Weighted cluster bounds for the extended Hubbard model on the cross-linked ladder at n = 1

Spin-½ electrons move on an infinite one-dimensional lattice with sites A and B in each cell. Each cell's bonds, with the far end's cell offset in brackets, are of three types:
  α (legs): A–A(1), B–B(1), with t = 1, V = 1
  β (rungs): A–B, with t = 1.5, V = 1
  γ (diagonals): A–B(1), B–A(1), with t = −0.5, V = 0.5
Each site has five bonds.

  H = Σ_bonds [−t T_ij + V q_i q_j] + Σ_sites (U/2) q_i²,

with T_ij = Σ_σ (c†_iσ c_jσ + h.c.) and q_i = n_i − 1. Here U = 4. There is n = 1 electron per site, and e is the ground-state energy per site. How well do clusters of 2 to 8 sites bound e from below?

Bounds are rounded outwards (lower ones down, upper ones up), and levels are rounded down unless marked “about”. Unless stated otherwise, gaps and percentages come from the printed numbers.

Single bonds. Sharing each site's terms equally among its bonds writes H as a sum of two-site operators h.
  α, 2 per cell: h = −T_12 + q_1 q_2 + 0.4(q_1² + q_2²). With N = 0 to 4 electrons the lowest levels are 1.8, −0.6, −0.1 − 0.1√401 ≥ −2.1025, −0.6 and 1.8.
  β, 1 per cell: h = −1.5 T_12 + q_1 q_2 + 0.4(q_1² + q_2²). The levels are 1.8, −1.1, −0.1 − 0.1√901 ≥ −3.1017, −1.1 and 1.8.
  γ, 2 per cell: h = 0.5 T_12 + 0.5 q_1 q_2 + 0.4(q_1² + q_2²). The levels are 1.3, −0.1, 0.15 − 0.05√409 ≥ −0.8612, −0.1 and 1.3.
The minima add, so e ≥ [2 × (−2.1025) − 3.1017 + 2 × (−0.8612)]/2 ≥ −4.5146.

Upper bounds come from trial states. Uncorrelated sites, filled at random so as to minimize just the on-site terms, have energy 0. A Hartree–Fock state in a doubled cell (local spins up to 0.31, hardly any net spin) gives e ≤ −0.9643. Matrix-product states of bond dimension 16, 40 and 100 give e ≤ −1.0091, −1.0269 and −1.0308. A gap is the distance from a lower bound to −1.0308, relative to the energy 1.0308 gained over the uncorrelated sites.

Anderson's clusters. Averaging a ground state over the lattice's symmetries keeps its energy and gives equivalent terms equal means. All sites are equivalent. So if a cluster operator h has the same total coefficient, for each type of term, as one cell of H − μ Σ q_i, then 2e = ⟨h⟩, which is at least the lowest level λ of h over all sectors of particle number and Sᶻ. Each bound has its own best μ, and a cluster's means refer to a mixture of the lowest states of h with the right density. The table gives the lower bound on e when each total is shared equally, and when the shares are optimized. Sites are named by position, so B1 is site B of cell 1.
row | sites | shape | bonds | largest sector | equal weights | optimized | gap | seconds
(a) | A0 B0 A1 | triangle | 1α 1β 1γ | 9 | −2.2562 | −2.0338 | 97% | <0.1
(b) | A0 B0 A1 B1 | complete graph | 2α 2β 2γ | 36 | −1.5773 | −1.5773 | 53% | <0.1
(c) | A0 B0 A1 B1 A2 | five triangles | 3α 2β 3γ | 100 | −1.4677 | −1.2450 | 21% | 0.3
(d) | A0 B0 A1 B1 A2 B2 | eight triangles | 4α 3β 4γ | 400 | −1.3276 | −1.2127 | 18% | 0.2
(e) | A0 B0 A1 B1 A2 B2 A3 | nine triangles | 5α 3β 5γ | 1225 | −1.2937 | −1.1449 | 11% | 3
(f) | A0 B0 A1 B1 A2 B2 A3 B3 | twelve triangles | 6α 4β 6γ | 4900 | −1.2170 | −1.1057 | 7.3% | 4
Optimized, (d) with 6 sites beats every equal-weight row.

Number the sites as listed, from 1. Row (a) has bonds α 13, β 12, γ 23. Its optimized weights, at μ = −1.76, round to
  h = −2 T_13 − 1.5 T_12 + T_23 + 3.25 q_1² − 0.34 q_2² + 1.09 q_3² + 2 q_1 q_3 + q_1 q_2 + q_2 q_3 + 1.82 q_1 + 0.63 q_2 + 1.07 q_3.
With 0, 1, 2, … electrons the lowest levels are about 4.48, −1.46, −4.070, −4.067, −4.069, 1.99, 11.52. The proved minimum gives e ≥ −4.0705/2 ≥ −2.0353. A separate certificate, not shown, has less rounded coefficients, and its own minimum over all particle numbers gives −2.0338.

Row (c) has bonds α 13 24 35, β 12 34, γ 14 23 45. Its optimized weights, at μ = −0.72, round to
  h = −1.13 T_13 − 0.58 T_24 − 0.29 T_35 − 0.62 T_12 − 0.88 T_34 + 0.44 T_14 + 0.5 T_23 + 0.06 T_45 + 0.29 q_1² + 0.45 q_2² + 2.74 q_3² + 0.4 q_4² + 0.12 q_5² + 0.28 q_1 q_3 + 0.14 q_2 q_4 + 1.58 q_3 q_5 − 0.07 q_1 q_2 + 1.07 q_3 q_4 − 0.56 q_1 q_4 + 1.24 q_2 q_3 + 0.32 q_4 q_5 + 0.4 q_1 + 0.32 q_2 + 0.41 q_3 + 0.4 q_4 − 0.09 q_5.
The levels are about 6.56, −0.27, −2.458, −2.492, −2.491, −2.490, −2.491, −2.492, −2.05, 1.69, 9.44. The proved minimum gives e ≥ −2.4923/2 ≥ −1.2462. A separate certificate with less rounded coefficients gives −1.2450.

Row (d) has bonds α 13 24 35 46, β 12 34 56, γ 14 23 36 45. Its optimized weights, at μ = −0.19, round to
  h = −2(T_13 + T_24 + T_35 + T_46)/4 − 0.63(T_12 + T_56)/2 − 0.87 T_34 + (T_14 + T_23 + T_36 + T_45)/4 + 1.06(q_1² + q_2² + q_5² + q_6²)/4 + 2.94(q_3² + q_4²)/2 + 2(q_1 q_3 + q_2 q_4 + q_3 q_5 + q_4 q_6)/4 − 0.01(q_1 q_2 + q_5 q_6)/2 + 1.01 q_3 q_4 + (q_1 q_4 + q_2 q_3 + q_3 q_6 + q_4 q_5)/4 − 0.04(q_1 + q_2 + q_5 + q_6)/4 + 0.42(q_3 + q_4)/2.
The levels are about 7.62, 2.94, −0.09, −1.04, −1.69, −2.10, −2.425, −2.391, −2.04, −1.61, −0.78, 3.04, 8.38. The proved minimum gives e ≥ −2.4255/2 ≥ −1.2128. A separate certificate with less rounded coefficients gives −1.2127.

Row (f) has bonds α 13 24 35 46 57 68, β 12 34 56 78, γ 14 23 36 45 58 67. In its certificate, at μ = −0.29, h is the sum over rows of the coefficient times the average of the operators.
operators | equal share | mean at equal shares (uncertified) | optimized coefficient, rounded
T_ij on α bonds, total −2:
  T_13, T_24, T_57, T_68 | 2/3 | 0.81 | −1.01
  T_35, T_46 | 1/3 | 1.32 | −0.99
T_ij on β bonds, total −1.5:
  T_12, T_78 | 1/2 | 1.37 | −0.24
  T_34, T_56 | 1/2 | 0.49 | −1.26
T_ij on γ bonds, total 1:
  T_14, T_23, T_58, T_67 | 2/3 | −0.02 | 0.57
  T_36, T_45 | 1/3 | −0.01 | 0.43
q_i², total 4:
  q_1², q_2², q_7², q_8² | 1/2 | 0.31 | 0.29
  q_3², q_4², q_5², q_6² | 1/2 | 0.33 | 3.71
q_i q_j on α bonds, total 2:
  q_1 q_3, q_2 q_4, q_5 q_7, q_6 q_8 | 2/3 | −0.09 | 0.97
  q_3 q_5, q_4 q_6 | 1/3 | −0.17 | 1.03
q_i q_j on β bonds, total 1:
  q_1 q_2, q_7 q_8 | 1/2 | −0.18 | −0.03
  q_3 q_4, q_5 q_6 | 1/2 | −0.04 | 1.03
q_i q_j on γ bonds, total 1:
  q_1 q_4, q_2 q_3, q_5 q_8, q_6 q_7 | 2/3 | −0.01 | 0.43
  q_3 q_6, q_4 q_5 | 1/3 | −0.0003 | 0.57
q_i, total 0.58:
  q_1, q_2, q_7, q_8 | 1/2 | 0.01 | −0.08
  q_3, q_4, q_5, q_6 | 1/2 | −0.01 | 0.66
The levels are about 7.42, 4.08, 1.35, −0.26, −1.36, −1.64, −1.95, −2.09, −2.211, −2.208, −2.183, −2.12, −1.88, −0.69, 0.98, 4.44, 8.58. The proved minimum gives e ≥ −2.2115/2 ≥ −1.1058. A separate certificate with less rounded coefficients gives −1.1057. Equal weights let ⟨T_12⟩ exceed ⟨T_34⟩ by 0.88, and the optimum brings both to about 0.96.

Reweighting (f) gains 0.1113, or 60% of its gap at equal weights. By the unrounded bounds of separate runs, reweighting only T_ij gives 44% of that gain, only q_i q_j gives 31%, only q_i² gives under 1% and only q_i gives under 1%. Reweighting all but T_ij gives 63%, all but q_i q_j gives 93%, all but q_i² gives 46% and all but q_i gives 97%.

The gap 0.0749 of (f) splits among the terms of H by the difference of their uncertified means:
term | coefficient per site | mean in the bound | in the best trial state | part of the gap
T_ij on α bonds | −1 | 0.8643 | 0.5677 | 0.297
T_ij on β bonds | −0.75 | 0.9644 | 1.1621 | −0.148
T_ij on γ bonds | 0.5 | −0.0172 | −0.0088 | 0.004
q_i² | 2 | 0.3178 | 0.2664 | −0.103
q_i q_j on α bonds | 1 | −0.0877 | −0.0475 | 0.040
q_i q_j on β bonds | 0.5 | −0.1077 | −0.1352 | −0.014
q_i q_j on γ bonds | 0.5 | −0.0074 | −0.0096 | −0.001

Result: −1.1057 ≤ e ≤ −1.0308, a gap of 7.3%. The lower bound comes from the separate certificate for row (f). The best mean-field energy found, −0.9643, is too high by 0.0665 to 0.1414.